Forces and potentials from energy bounds for ¹A₁g, ³T₁u and ¹T₁u in H₈⁶⁺ (cube, R = 2 bohr)

Two electrons move in the continuum around fixed nuclei: H(1), H(2), H(3) and H(4) go round the base of a cube of edge R, and H(5), H(6), H(7) and H(8) lie above them in that order, where R = 2. In atomic units Ĥ = h₁ + h₂ + 1/r₁₂, with h = −∇²/2 − 1/r_H(1) − 1/r_H(2) − 1/r_H(3) − 1/r_H(4) − 1/r_H(5) − 1/r_H(6) − 1/r_H(7) − 1/r_H(8). Energies omit the nuclear repulsion, 12·1/2 + 12·1/2.8284 + 4·1/3.4641 ≈ 11.397. The point group is Oh, with H(1) at (1.00, −1.00, 1.00) and the others placed by symmetry. In each of the sectors ¹A₁g (totally symmetric), ³T₁u (transforming like z) and ¹T₁u, the levels are E₀ ≤ E₁ ≤ …, with each multiplet counted once. What does an enclosure of E₀ prove about the exact state?

Bounds are rounded outwards (lower ones and ρ down, upper ones up), and the factor 2λ + 2c − s is rounded up. Relative widths come from the printed numbers.

Certified lower bounds on the levels of h include −3.966 (1a₁g), −3.339 (1t₁u), −2.755 (1t₂g), −2.449 (2a₁g) and −1.917 (2t₁u). Their sums bound the levels of Ĥ, as the repulsion is positive. Bazley's projection, 1/r₁₂ ≥ (Q r₁₂ Q)⁻¹ with Q spanned by the pairs of 24 orbitals, restores part of it:

sector | some low configurations without repulsion | Bazley's E₀ ≥ | Bazley's E₁ ≥
¹A₁g | (1a₁g)² −7.932, (1t₁u)² −6.678, 1a₁g 2a₁g −6.415 | −7.376 | −6.139
³T₁u | 1a₁g 1t₁u −7.305, 1t₁u 1t₂g −6.094, 1a₁g 2t₁u −5.883 | −6.891 | −5.725
¹T₁u | 1a₁g 1t₁u −7.305, 1t₁u 1t₂g −6.094, 1a₁g 2t₁u −5.883 | −6.728 | −5.686

A normalized ψ of K correlated Gaussians has λ = ⟨Ĥ⟩ and r = (Ĥ − λ)ψ. Even with half its kinetic energy, h is certified to stay above −4.7. So with T the electrons' kinetic energy and any s > 0, Ĥ + c ≥ (T + s)/2 for c = 9.4 + s/2. Given ρ ≤ E₁ and μ ≥ ⟨r|(Ĥ + c)⁻¹|r⟩, the weighted Temple inequality bounds λ − E₀ by ε = μ(ρ + c)/(ρ − λ). Where Bazley's bound on E₀ is closer, ε is the distance to that. The part χ of ψ orthogonal to the exact state lies above ρ and has ⟨χ|Ĥ − E₀|χ⟩ ≤ ε, so ‖χ‖² ≤ b = ε/(ρ − λ) and ⟨χ|T|χ⟩ ≤ τ = 2ε + (2λ + 2c − s)b. By hydrogen's inequality ⟨χ|1/r|χ⟩ ≤ ‖χ‖‖∇χ‖, its 1/r₁₂ is at most √(bτ), and its Σ1/r over both electrons twice that. For an operator A ≥ 0, √⟨A⟩ obeys the triangle inequality, so the exact mean lies between the two values (√⟨ψ|A|ψ⟩ ± √⟨χ|A|χ⟩)², once the larger is divided by 1 − b. Each step is rounded outwards, with μ covering the rounding of λ, and each ± has one more unit in its last digit for the rounding of the root before it. Each Σ1/r is averaged over equivalent centres.

¹A₁g has ρ = −6.139, s = 1 and c = 9.9. Some smaller bases give:

K | λ | μ | ε | b | τ | √(T in ψ) ± √τ | exact T
4 | −7.3549 | 0.0110 | 0.0211 | 0.0174 | 0.114 | 1.033 ± 0.339 | [0.4, 2.0]
8 | −7.35812 | 0.00311 | 0.00960 | 0.00788 | 0.0515 | 1.036 ± 0.228 | [0.65, 1.62]
16 | −7.35938 | 0.000335 | 0.00104 | 0.000853 | 0.00557 | 1.0371 ± 0.0748 | [0.92, 1.24]

At K = 32 (79 s), λ = −7.359492 and μ = 4.17×10⁻⁵. Rounding up, ε = 0.000129, b = 0.000129/1.220492 = 0.000106, τ = 2·0.000129 + 4.09·0.000106 = 0.000692 and √(bτ) = 0.000271.

A | mean in ψ | its root ± √(bound in χ) | exact mean | relative width
T | 1.07586 | 1.0372 ± 0.0265 | [1.02, 1.14] | 11%
1/r₁₂ | 0.52057 | 0.7215 ± 0.0166 | [0.496, 0.545] | 9.4%
Σ1/r_H(1) | 1.11949 | 1.0581 ± 0.0234 | [1.070, 1.170] | 8.9%

³T₁u has ρ = −5.725, s = 2 and c = 10.4. Some smaller bases give:

K | λ | μ | ε | b | τ | √(T in ψ) ± √τ | exact T
8 | −6.8802 | 0.00453 | 0.0108 | 0.00935 | 0.0688 | 1.232 ± 0.264 | [0.9, 2.3]
16 | −6.88176 | 0.000935 | 0.00378 | 0.00327 | 0.0241 | 1.233 ± 0.157 | [1.15, 1.94]
32 | −6.882087 | 0.000162 | 0.000655 | 0.000567 | 0.00417 | 1.2328 ± 0.0647 | [1.36, 1.69]

At K = 64 (96 s), λ = −6.882146 and μ = 2.58×10⁻⁵. Rounding up, ε = 0.000105, b = 0.000105/1.157146 = 9.08×10⁻⁵, τ = 2·0.000105 + 5.04·9.08×10⁻⁵ = 0.000668 and √(bτ) = 0.000247.

A | mean in ψ | its root ± √(bound in χ) | exact mean | relative width
T | 1.51987 | 1.2328 ± 0.0260 | [1.45, 1.59] | 9.2%
1/r₁₂ | 0.40736 | 0.6382 ± 0.0159 | [0.387, 0.428] | 10%
Σ1/r_H(1) | 1.10117 | 1.0494 ± 0.0224 | [1.054, 1.149] | 8.6%

¹T₁u has ρ = −5.686, s = 2 and c = 10.4. Some smaller bases give:

K | λ | μ | ε | b | τ | √(T in ψ) ± √τ | exact T
8 | −6.6945 | 0.00625 | 0.0293 | 0.0291 | 0.217 | 1.226 ± 0.467 | [0.5, 3.0]
16 | −6.69684 | 0.00127 | 0.00593 | 0.00587 | 0.0437 | 1.227 ± 0.211 | [1.0, 2.1]
32 | −6.69726 | 0.000281 | 0.00131 | 0.00130 | 0.00966 | 1.2271 ± 0.0984 | [1.27, 1.76]

At K = 64 (94 s), λ = −6.697366 and μ = 4.63×10⁻⁵. Rounding up, ε = 0.000216, b = 0.000216/1.011366 = 0.000214, τ = 2·0.000216 + 5.41·0.000214 = 0.00159 and √(bτ) = 0.000584.

A | mean in ψ | its root ± √(bound in χ) | exact mean | relative width
T | 1.50593 | 1.2272 ± 0.0400 | [1.40, 1.61] | 14%
1/r₁₂ | 0.54793 | 0.7402 ± 0.0243 | [0.512, 0.585] | 13%
Σ1/r_H(1) | 1.09390 | 1.0459 ± 0.0343 | [1.02, 1.17] | 14%

The total energy E is E₀ ∈ [λ − ε, λ] plus the centres' own [11.3973, 11.3974]. The virial theorem gives the force on a uniform stretch, −R dE/dR = E + ⟨T⟩:

state | E | E + ⟨T⟩ | dE/dR | the frame tends to
¹A₁g | [4.0376, 4.0380] | [5.0576, 5.1780] | [−2.589, −2.528] | expand
³T₁u | [4.5150, 4.5153] | [5.9650, 6.1053] | [−3.053, −2.982] | expand
¹T₁u | [4.6997, 4.7001] | [6.0997, 6.3101] | [−3.16, −3.04] | expand

The exact means are ordered (with overlapping ones in braces) as follows.
T: ¹A₁g < {¹T₁u, ³T₁u}
1/r₁₂: ³T₁u < {¹A₁g, ¹T₁u}
Σ1/r_H(1): {¹T₁u, ³T₁u, ¹A₁g}